A copper complex with 11 nuclei, in a field

An electron spin 1/2 has H = 200 Sᶻ + Σ A S·I (model values, MHz) with 1 × ³⁵Cl (I = 3/2, A = 50), 8 × ³¹P (I = 1/2, A = 12), 1 × ³⁵Cl (I = 3/2, A = 3) and 1 × ⁶³Cu (I = 3/2, A = −60). Bound the lowest energy E at M = Sᶻ + Σ Iᶻ = −5, 0 and 3.

Bounds are rounded outwards (lower ones down, upper ones up), and the pieces' minima and the coefficients in Hψ/ψ are rounded down. Gains and percentages come from the printed bounds.

A star of bonds has no sign problem, so by Perron–Frobenius each group's total spin K is maximal in the lowest state, K = (3/2, 4, 3/2, 3/2). Give each a piece A S·K + βSᶻ − μm, with m = Sᶻ + Kᶻ. These sum to H − μM if Σβ = 200 + 3μ, and then E ≥ μM + the sum of their minima. Their lower Breit–Rabi levels are −A/4 − μm − ½√(A²(K+½)² + 2Aβm + β²), or AK/2 ± β/2 − μm in the stretched states m = ±(K+½). With μ = 0, β = (153, 38, 9, 0) gives E ≥ −122.851 − 46.452 − 7.289 − 45.000 = −221.592 at every M.

Barta's bound is E ≥ min Hψ/ψ for any ψ > 0, with the off-diagonal elements made negative. View a group as 2K qubits with n up, and take ψ = Π zⁿ. To the diagonal energy, flip-flops add −Σ|A|z(2K − n)/2 with the electron up, and −Σ|A|n/(2z) with it down.

M = −5. The basis state Sᶻ = −1/2, Kᶻ = (3/2, −3, −3/2, −3/2) gives E ≤ −(200 + 50×3/2 − 12×3 − 3×3/2 + 60×3/2)/2 = −162.25. With μ = −10.5 the minima are:
  A = 50, β = 106, at m = 1: −12.5 + 10.5 − ½√(100² + 10600 + 106²) ≥ −91.214
  A = 12, β = 101, at m = −7/2: −3 − 36.75 − ½√(54² − 8484 + 101²) ≥ −73.784
  A = 3, β = −5, at m = −2 (stretched): 2.25 + 2.5 − 21 ≥ −16.250
  A = −60, β = −33.5, at m = −2 (stretched): −45 + 16.75 − 21 ≥ −49.250
So E ≥ −91.214 − 73.784 − 16.250 − 49.250 + 52.5 = −177.998. With z = (2.1, 0.75, 0.12, 1), Hψ/ψ is at least:
  electron up, Σn = 3: −202.79 + 77.5n₁ + 10.5n₂ + 1.68n₃, least at (0, 0, 0, 3): −202.79
  electron down, Σn = 4: −81.25 − 36.905n₁ − 14n₂ − 14n₃, least at (3, 1, 0, 0): −205.965
So E ≥ −205.965 by Barta. Diagonalizing 52 states certifies [−171.815, −171.814], with ⟨Kᶻ⟩ ≈ (1.35, −2.96, −1.50, −1.44).

M = 0. The basis state Sᶻ = −1/2, Kᶻ = (3/2, 2, −3/2, −3/2) gives E ≤ −(200 + 50×3/2 + 12×2 − 3×3/2 + 60×3/2)/2 = −192.25. With μ = −4.6 the minima are:
  A = 50, β = 117.1, at m = 1: −12.5 + 4.6 − ½√(100² + 11710 + 117.1²) ≥ −102.005
  A = 12, β = 83.6, at m = 3/2: −3 + 6.9 − ½√(54² + 3009.6 + 83.6²) ≥ −52.922
  A = 3, β = 2.1, at m = −2 (stretched): 2.25 − 1.05 − 9.2 ≥ −8.000
  A = −60, β = −16.6, at m = −1: 15 − 4.6 − ½√(120² − 1992 + 16.6²) ≥ −45.911
So E ≥ −102.005 − 52.922 − 8.000 − 45.911 = −208.838. With z = (2.2, 2.2, 1, 1), Hψ/ψ is at least:
  electron up, Σn = 8: −283.85 + 80n₁ + 19.2n₂ + 3n₃, least at (0, 2, 3, 3): −236.45
  electron down, Σn = 9: −81.25 − 36.364n₁ − 8.728n₂ − 3n₃, least at (3, 6, 0, 0): −242.71
So E ≥ −242.71 by Barta. Diagonalizing 126 states certifies [−200.987, −200.986], with ⟨Kᶻ⟩ ≈ (1.42, 2.00, −1.49, −1.45).

M = 3. The basis state Sᶻ = −1/2, Kᶻ = (3/2, 4, −1/2, −3/2) gives E ≤ −(200 + 50×3/2 + 12×4 − 3×1/2 + 60×3/2)/2 = −205.75. With μ = −2 the minima are:
  A = 50, β = 149.9, at m = 1: −12.5 + 2 − ½√(100² + 14990 + 149.9²) ≥ −119.427
  A = 12, β = 36.6, at m = 7/2: −3 + 7 − ½√(54² + 3074.4 + 36.6²) ≥ −38.808
  A = 3, β = 15.1, at m = −1: −0.75 − 2 − ½√(6² − 90.6 + 15.1²) ≥ −9.335
  A = −60, β = −7.6, at m = −2 (stretched): −45 + 3.8 − 4 ≥ −45.200
So E ≥ −119.427 − 38.808 − 9.335 − 45.200 − 6 = −218.77. With z = (2.6, 4.3, 20, 1), Hψ/ψ is at least:
  electron up, Σn = 11: −500.15 + 90n₁ + 31.8n₂ + 31.5n₃, least at (0, 5, 3, 3): −246.65
  electron down, Σn = 12: −81.25 − 34.616n₁ − 7.396n₂ − 1.575n₃, least at (3, 8, 1, 0): −245.841
So E ≥ −246.65 by Barta. Diagonalizing 98 states certifies [−212.1949, −212.1948], with ⟨Kᶻ⟩ ≈ (1.47, 3.99, −0.50, −1.47).

Each bound's distance from the upper end of E's enclosure, relative to that end's gain below the basis state. The last two bounds optimize a log ψ that is quadratic in the n's:
M | gain | pieces | Barta | quadratic, lower | quadratic, upper
−5 | 9.564 | 65% | 357% | −174.30 (26%) | −171.749 (0.68%)
0 | 8.736 | 90% | 478% | −203.51 (29%) | −200.930 (0.64%)
3 | 6.4448 | 102% | 535% | −212.97 (12%) | −212.1908 (0.062%)